Order of two Bloch levels at k = (0, 1/2, 0) in a monoclinic lattice with space group Pc

A particle in the infinite continuum has H = −∇² + V, with

V = 0.2 C₁ + 0.1 C₂ − 0.3 C₃ + 0.2 C₄
C₁ = cos x
C₂ = sin x
C₃ = cos x cos y
C₄ = sin y cos z

The coordinates are the phases bᵢ·r of the cell's reciprocal basis, so ∇² = ∂x² + 0.5∂x∂z + 1.25∂y² + 1.5∂z², with energies in units of ħ²b₁²/2m. Reciprocal vectors G = (h, j, l) have integer entries, and |G|² = h² + 0.5hl + 1.25j² + 1.5l².

At Bloch vector k = (0, 1/2, 0), sector A is odd under (x, y, z) → (x, −y, z + π). Sector B is even under (x, −y, z + π). Bound their lowest levels, E_A and E_B, and Δ = E_B − E_A.

Bounds are rounded outwards (lower ones down, upper ones up). Percentages, and bounds on Δ for this V, come from the printed numbers.

Term by term V ≥ −(0.2×1 + 0.1×1 + 0.3×1 + 0.2×1) = −0.8, and subdividing the cell proves V ≥ v = −0.572.

Sector A has symmetrized waves of kinetic energy 0.3125, 1.3125, 1.3125, …, of which 14 are needed.

function | kinetic energy t | mean square
f₁ = sin(y/2) | 0.3125 | 1/2
f₂ = sin x sin(y/2) | 1.3125 | 1/4
f₃ = cos x sin(y/2) | 1.3125 | 1/4
f₄ = cos(y/2) cos z | 1.8125 | 1/4
f₅ = cos(x − z) cos(y/2) | 2.3125 | 1/4
f₆ = sin(3y/2) | 2.8125 | 1/2
f₇ = cos(x + z) cos(y/2) | 3.3125 | 1/4
f₈ = cos x sin(3y/2) | 3.8125 | 1/4
f₉ = sin 2x sin(y/2) | 4.3125 | 1/4
f₁₀ = cos 2x sin(y/2) | 4.3125 | 1/4
f₁₁ = cos(3y/2) cos z | 4.3125 | 1/4
f₁₂ = cos(x − z) cos(3y/2) | 4.8125 | 1/4
f₁₃ = cos(x + z) cos(3y/2) | 5.8125 | 1/4
f₁₄ = cos 2x sin(3y/2) | 6.8125 | 1/4

C₁f₁ = f₃
C₂f₁ = f₂
C₃f₁ = −(1/2) f₃ + (1/2) f₈
C₄f₁ = (1/2) f₄ − (1/2) f₁₁
Vf₁ = 0.1 f₂ + 0.35 f₃ + 0.1 f₄ − 0.15 f₈ − 0.1 f₁₁
C₁f₃ = (1/2) f₁ + (1/2) f₁₀
C₂f₃ = (1/2) f₉
C₃f₃ = −(1/4) f₁ + (1/4) f₆ − (1/4) f₁₀ + (1/4) f₁₄
C₄f₃ = (1/4) f₅ + (1/4) f₇ − (1/4) f₁₂ − (1/4) f₁₃
Vf₃ = 0.175 f₁ + 0.05 f₅ − 0.075 f₆ + 0.05 f₇ + 0.05 f₉ + 0.175 f₁₀ − 0.05 f₁₂ − 0.05 f₁₃ − 0.075 f₁₄

So f₁ has energy θ = 0.3125, and squared couplings (after normalization) w₂ = 0.1²/2 = 0.005, w₃ = 0.35²/2 = 0.06125, w₄ = 0.1²/2 = 0.005, w₈ = 0.15²/2 = 0.01125 and w₁₁ = 0.1²/2 = 0.005. Orthogonal to f₁ and f₃, H ≥ t + v ≥ 1.3125 − 0.572 = 0.7405. So E = 0.234 is a lower bound if the Schur complement of H − E on f₁ and f₃ is nonnegative. Each other function lowers that by at most the product of its couplings over t + v − E, which leaves 1/2 × [[a, b], [b, c]], with
a = 0.0785 − 0.005/0.5065 − 0.005/1.0065 − 0.01125/3.0065 − 0.005/3.5065 ≥ 0.0584
c = 0.53925 − 0.00125/1.5065 − 0.005625/2.0065 − 0.00125/2.5065 − 0.0165625/3.5065 − 0.00125/4.0065 − 0.00125/5.0065 − 0.0028125/6.0065 ≥ 0.5293
b = 0.175
As a > 0 and ac ≥ b², E_A ≥ 0.234. From above, f₁ + u f₃ has energy (0.3125 + 0.35 u + 0.65625 u²)/(1 + 0.5 u²), and u = −0.33 gives E_A ≤ 0.255.

Sector B starts at t = 0.3125, 1.3125, 1.3125, …, of which 13 are needed.

function | t | mean square
g₁ = cos(y/2) | 0.3125 | 1/2
g₂ = cos x cos(y/2) | 1.3125 | 1/4
g₃ = sin x cos(y/2) | 1.3125 | 1/4
g₄ = sin(y/2) cos z | 1.8125 | 1/4
g₅ = sin(x − z) sin(y/2) | 2.3125 | 1/4
g₆ = sin(x + z) sin(y/2) | 3.3125 | 1/4
g₇ = cos x cos(3y/2) | 3.8125 | 1/4
g₈ = cos 2x cos(y/2) | 4.3125 | 1/4
g₉ = sin 2x cos(y/2) | 4.3125 | 1/4
g₁₀ = sin(3y/2) cos z | 4.3125 | 1/4
g₁₁ = sin(x − z) sin(3y/2) | 4.8125 | 1/4
g₁₂ = sin(x + z) sin(3y/2) | 5.8125 | 1/4
g₁₃ = sin 2x cos(3y/2) | 6.8125 | 1/4

C₁g₁ = g₂
C₂g₁ = g₃
C₃g₁ = (1/2) g₂ + (1/2) g₇
C₄g₁ = (1/2) g₄ + (1/2) g₁₀
Vg₁ = 0.05 g₂ + 0.1 g₃ + 0.1 g₄ − 0.15 g₇ + 0.1 g₁₀
C₁g₃ = (1/2) g₉
C₂g₃ = (1/2) g₁ − (1/2) g₈
C₃g₃ = (1/4) g₉ + (1/4) g₁₃
C₄g₃ = (1/4) g₅ + (1/4) g₆ + (1/4) g₁₁ + (1/4) g₁₂
Vg₃ = 0.05 g₁ + 0.05 g₅ + 0.05 g₆ − 0.05 g₈ + 0.025 g₉ + 0.05 g₁₁ + 0.05 g₁₂ − 0.075 g₁₃

Here θ = 0.3125, and w₂ = 0.05²/2 = 0.00125, w₃ = 0.1²/2 = 0.005, w₄ = 0.1²/2 = 0.005, w₇ = 0.15²/2 = 0.01125 and w₁₀ = 0.1²/2 = 0.005. Keeping g₁ and g₃, with E = 0.2942 below 1.3125 − 0.572:
a = 0.0183 − 0.00125/0.4463 − 0.005/0.9463 − 0.01125/2.9463 − 0.005/3.4463 ≥ 0.00494
c = 0.50915 − 0.00125/1.4463 − 0.00125/2.4463 − 0.0015625/3.4463 − 0.00125/3.9463 − 0.00125/4.9463 − 0.0028125/5.9463 ≥ 0.50627
b = 0.05
As a > 0 and ac ≥ b², E_B ≥ 0.2942. From above, g₁ + u g₃ has energy (0.3125 + 0.1 u + 0.65625 u²)/(1 + 0.5 u²), and u = −0.1 gives E_B ≤ 0.3076.

So far 0.0392 ≤ Δ ≤ 0.0736, which already puts A lower. Now let P project on a sector's n functions of least kinetic energy, listed above or not. Ritz's upper bound ignores the rest. Schur's lower bound keeps the couplings to them, but lowers V to −0.572 among them. Aronszajn's lowers W = V + 0.572 ≥ 0 to WP(PWP)⁻¹PW, and also bounds the second level, which Temple's inequality needs.

sector | n | Ritz (upper) | Schur | Aronszajn | Temple | (upper − best lower)/splitting | time
A | 1 | 0.32 | 0.18 | 0.20 | 0.10 | 213% | 2 ms
A | 3 | 0.251 | 0.239 | 0.239 | 0.226 | 21% | 2 ms
A | 7 | 0.2471 | 0.2411 | 0.2413 | 0.2292 | 10% | 2 ms
A | 16 | 0.24212 | 0.24190 | 0.24190 | 0.24110 | 0.39% | 3 ms
A | 37 | 0.2419290 | 0.2419250 | 0.2419250 | 0.2418944 | 0.0071% | 5 ms
A | 83 | 0.24192526 | 0.24192524 | 0.24192524 | 0.24192514 | 3.5×10⁻⁵% | 11 ms
B | 1 | 0.313 | 0.288 | 0.289 | 0.248 | 43% | 2 ms
B | 3 | 0.307 | 0.295 | 0.295 | 0.283 | 21% | 2 ms
B | 7 | 0.3030 | 0.2975 | 0.2976 | 0.2863 | 9.6% | 2 ms
B | 16 | 0.298417 | 0.298389 | 0.298389 | 0.298256 | 0.050% | 3 ms
B | 37 | 0.2983946 | 0.2983915 | 0.2983915 | 0.2983661 | 0.0055% | 5 ms
B | 83 | 0.29839171 | 0.29839169 | 0.29839169 | 0.29839167 | 3.5×10⁻⁵% | 11 ms

Hence 0.05646643 ≤ Δ ≤ 0.05646647, and A is lower. Among all the levels at this k (uncertified), E_A is band 1 and E_B is band 2.

First-order perturbation theory gives Δ = 0, missing the splitting. Second order gives 0.3125 − 0.06625/1 − 0.005/1.5 − 0.01125/3.5 − 0.005/4 ≈ 0.238452 for A, which is provably too low, by about 6.2% of |Δ|. For B it gives 0.3125 − 0.00625/1 − 0.005/1.5 − 0.01125/3.5 − 0.005/4 ≈ 0.298452, which is provably too high, by about 0.11% of |Δ|.

With λV in place of V, the two unrounded second-order sums predict Δ ≈ 0.06 λ².

λ | predicted | certified Δ
−1 | 0.0600 | [0.0564, 0.0565]
0.25 | 0.00375 | [0.00373, 0.00374]
0.5 | 0.0150 | [0.0147, 0.0148]
1 | 0.0600 | [0.0564, 0.0565]
2 | 0.240 | [0.195, 0.196]
4 | 0.960 | [0.546, 0.547]